Sums of squares for a spin-½ chain of period two with XIZ, ZZX and YY terms

Each cell n ∈ ℤ has two spins ½, with Pauli matrices (Xₙ, Yₙ, Zₙ) and (X′ₙ, Y′ₙ, Z′ₙ), and

H = Σₙ [−XₙZₙ₊₁ + ZₙZ′ₙXₙ₊₁ − 0.75 Y′ₙYₙ₊₁ − 0.5 YₙY′ₙ].

Bound the ground-state energy per cell, e, by writing H as a constant plus squares.

Bounds are rounded outwards (lower ones down, upper ones up). Gaps come from the printed numbers.

Term by term, e ≥ −3.25. Anticommuting terms do better, with a term shared among its translates where that helps: (−0.5X₁Z₂ − 0.5X₂Z₃ − 0.5Y₂Y′₂)² = 0.75 and (−0.75Y′₁Y₂ + Z₂Z′₂X₃)² = 1.5625, so e ≥ −√0.75 − 1.25 ≥ −2.117.

A square A†A has a nonnegative mean, and a Pauli string's lies in [−1, 1]. Write ≃ for equality once summed over translates.
A = 5 − 3Y′₁Y₂ − 2Y₂Y′₂ − 2X₁Z₂ − 2X₂Z₃ has A†A = 46 − 30Y′₁Y₂ − 20Y₂Y′₂ − 20X₁Z₂ + 12Y′₁Y′₂ − 20X₂Z₃ ≃ 46 − 20Y₁Y′₁ − 30Y′₁Y₂ − 40X₁Z₂ + 12Y′₁Y′₂.
B = 8 − 3Y′₁Y′₂ + 5Z₁Z′₁X₂ + 5Z₂Z′₂X₃ has B†B = 123 − 48Y′₁Y′₂ + 80Z₁Z′₁X₂ + 80Z₂Z′₂X₃ ≃ 123 − 48Y′₁Y′₂ + 160Z₁Z′₁X₂.
The summand of H is then ≃ 0.025 A†A + 0.00625 B†B − 1.91875, so e ≥ −1.91875.

Matrix-product states of bond dimension χ give e ≤ −1.550 (χ = 2), −1.730 (χ = 4), −1.771 (χ = 8) and −1.773 (χ = 16 to 32). From its unrounded means, the best has ⟨A†A⟩ = 3.15 and ⟨B†B⟩ = 10.65. With their weights these contribute 0.079 + 0.067 = 0.146, which up to rounding is its excess over −1.91875. The best product state found has −1.250, which puts the correlation energy at about 0.523. Gaps to −1.773 below are fractions of that.

A semidefinite program finds the best squares built from all strings, of limited length, in a window of sites (ordered 1, 1′, 2, …), with leftover terms of H bounded by their size:

most factors | most sites spanned | window | strings | e ≥ | gap | time
1 | 1 | 4 | 13 | −3.25 | 282% | 0.02 s
1 | 1 | 12 | 37 | −3.25 | 282% | 0.03 s
2 | 2 | 4 | 40 | −2.347 | 110% | 0.03 s
2 | 2 | 10 | 112 | −2.110 | 64% | 0.08 s
2 | 3 | 6 | 100 | −2.022 | 48% | 0.06 s
3 | 3 | 4 | 112 | −2.329 | 106% | 0.05 s
3 | 3 | 6 | 208 | −1.832 | 11% | 0.3 s
2 | 3 | 10 | 184 | −2.007 | 45% | 0.3 s
3 | 3 | 8 | 304 | −1.815 | 8.0% | 2 s
3 | 4 | 6 | 397 | −1.818 | 8.6% | 0.9 s
4 | 4 | 6 | 640 | −1.817 | 8.4% | 3 s

So −1.815 ≤ e ≤ −1.773. The lower bound comes from the row (3, 3, 8), by a separate certificate that is not printed.

uncertified mean | best row's optimum | trial state
XₙZₙ₊₁ | 0.458 | 0.395
ZₙZ′ₙXₙ₊₁ | −0.576 | −0.517
Y′ₙYₙ₊₁ | 0.627 | 0.691
YₙY′ₙ | 0.619 | 0.686
Y′ₙY′ₙ₊₁ | 0.524 | 0.616